Freezing one spin at a time: a lower bound for a C₁₄H₁₄ dication with one hexagon in the Hubbard model

The neutral parent is C₁₄H₁₄, with the SMILES [CH2]C=CC=CC([CH2])=Cc1ccccc1. Its 14 carbons, numbered in that order, have one π orbital each, and the 14 bonds are 1–2–…–7, 8–9–…–14, 6–8 and 9–14. The Hamiltonian is H = −t Σ hᵢⱼ + U Σ nᵢ↑nᵢ↓, where hᵢⱼ = Σσ (c†ᵢσ cⱼσ + h.c.) hops along a bond. Here t = 1 and U = 1, so energies are in units of t.

We bound E₀, the lowest energy of this finite lattice model with 12 π electrons, from below using only 14×14 matrices.

Bounds are rounded outwards (lower ones down, upper ones up), unless marked “about”. Gaps and percentages come from the printed numbers.

The Hückel levels are ±2.194, ±1.902, ±1.590, ±1.176, ±1, ±0.811 and 0 (twice), so 12 free electrons close a shell below a gap of 0.811. Minimizing the one-body part and the interaction separately gives about −17.35. From above, the best determinant found gives −14.7035 and a matrix-product state of bond dimension 200 gives E₀ ≤ −14.9272, a correlation energy of 0.2237.

Every multiplet has a state with six electrons of each spin. Write H = H↑ + H↓, where H↑ has the up spins' one-body terms and half of the interaction. The down electrons don't move in H↑ (a Falicov–Kimball model), so its minimum is found by freezing them on six atoms, raising those by 0.5, and filling the lowest six levels. H↓ has the same minimum. There are 3,003 patterns, in 1,839 symmetry classes, and all were bounded in interval arithmetic in 0.2 s. These are the lowest eight and the highest two. A bond is cut if just one of its ends holds a frozen electron.

frozen on | equivalent patterns | bonds cut | moving electrons there | energy ≥
{1, 3, 5, 7, 8, 10} | 2 | 10 | 1.68 | −7.7311
{1, 3, 5, 7, 8, 12} | 1 | 10 | 1.69 | −7.7277
{1, 3, 5, 7, 8, 11} | 2 | 10 | 1.71 | −7.7106
{1, 5, 7, 8, 10, 14} | 1 | 10 | 1.72 | −7.6998
{1, 3, 5, 7, 8, 9} | 1 | 9 | 1.75 | −7.6989
{1, 3, 7, 8, 10, 14} | 1 | 10 | 1.73 | −7.6983
{1, 5, 7, 8, 10, 12} | 2 | 10 | 1.73 | −7.6980
{1, 3, 7, 8, 10, 12} | 2 | 10 | 1.73 | −7.6967
{6, 9, 10, 11, 13, 14} | 1 | 6 | 2.66 | −7.2817
{9, 10, 11, 12, 13, 14} | 1 | 1 | 2.71 | −7.2799

With {1, 3, 5, 7, 8, 10} frozen, the filled levels are −2.061, −1.713, −1.391, −1.074, −0.876 and −0.616, and the next is 0.385. Before rounding, the filled levels add up to the table's first energy, so E₀ ≥ 2×(−7.7311) = −15.4622. That closes 78% of the distance from −17.35 to the upper bound and leaves 239% of the correlation energy.

Nothing yet makes the frozen and the moving electrons share one density, as the two spins do at Sᶻ = 0 in any multiplet. Adding Σ wᵢ(nᵢ↑ − nᵢ↓) to H↑ and subtracting it from H↓ leaves H unchanged, and keeps the halves mirror images. A moving electron now pays wᵢ and a frozen one −wᵢ. The table gives mean densities per spin and atom for the pattern above, each rounded on its own, and tuned values of w, with w₁ = 0.

equivalent atoms | frozen | moving | trial state | w
1 | 1 | 0.28 | 0.38 | 0
2 | 0 | 0.60 | 0.47 | 0.06
3 | 1 | 0.30 | 0.37 | 0.01
4 | 0 | 0.61 | 0.47 | 0.07
5 | 1 | 0.30 | 0.38 | 0.01
6 | 0 | 0.58 | 0.47 | 0.06
7 | 1 | 0.20 | 0.31 | −0.04
8 | 1 | 0.24 | 0.32 | −0.02
9 | 0 | 0.54 | 0.48 | 0.07
10, 14 | 1/2 | 0.41 | 0.45 | 0.04
11, 13 | 0 | 0.53 | 0.49 | 0.06
12 | 0 | 0.47 | 0.45 | 0.04

lowest patterns now | bonds cut | filled levels' sum ≥ | Σw over the pattern | energy ≥
{2, 4, 7, 9, 11, 13} | 12 | −7.2199 | 0.28 | −7.4999
{2, 4, 5, 7, 9, 11} | 10 | −7.2680 | 0.23 | −7.4980
{1, 4, 6, 9, 11, 13} | 13 | −7.1774 | 0.32 | −7.4974
{1, 4, 6, 10, 12, 14} | 12 | −7.2465 | 0.25 | −7.4965
{2, 5, 7, 9, 11, 13} | 12 | −7.2761 | 0.22 | −7.4961
{4, 5, 7, 9, 11, 13} | 10 | −7.2660 | 0.23 | −7.4960

So E₀ ≥ 2×(−7.4999) = −14.9998, and the gap shrinks by 86%, to 32% of the correlation energy. For other U and electron numbers N the same steps give:

U | N | a lowest pattern at w = 0 | bonds cut | E₀ ≥ | with tuned w | E₀ ≤ (determinant)
−4 | 12 | {2, 4, 6, 9, 11, 13} | 14 | −33.368 | −32.765 | −30.529
0.5 | 12 | {1, 3, 5, 7, 8, 10} | 10 | −16.352 | −16.108 | −16.020
2 | 12 | {1, 3, 5, 7, 8, 10} | 10 | −13.963 | −13.194 | −12.086
4 | 12 | {1, 3, 5, 7, 8, 10} | 10 | −11.824 | −10.927 | −8.176
8 | 12 | {1, 5, 7, 8, 10, 14} | 10 | −9.530 | −8.843 | −5.436
16 | 12 | {1, 2, 3, 7, 11, 13} | 6 | −7.928 | −7.572 | −4.412
1 | 10 | {1, 4, 5, 7, 8} | 6 | −14.741 | −14.263 | −13.797
1 | 14 | {1, 3, 5, 6, 9, 11, 13} | 13 | −14.547 | −14.547 | −14.038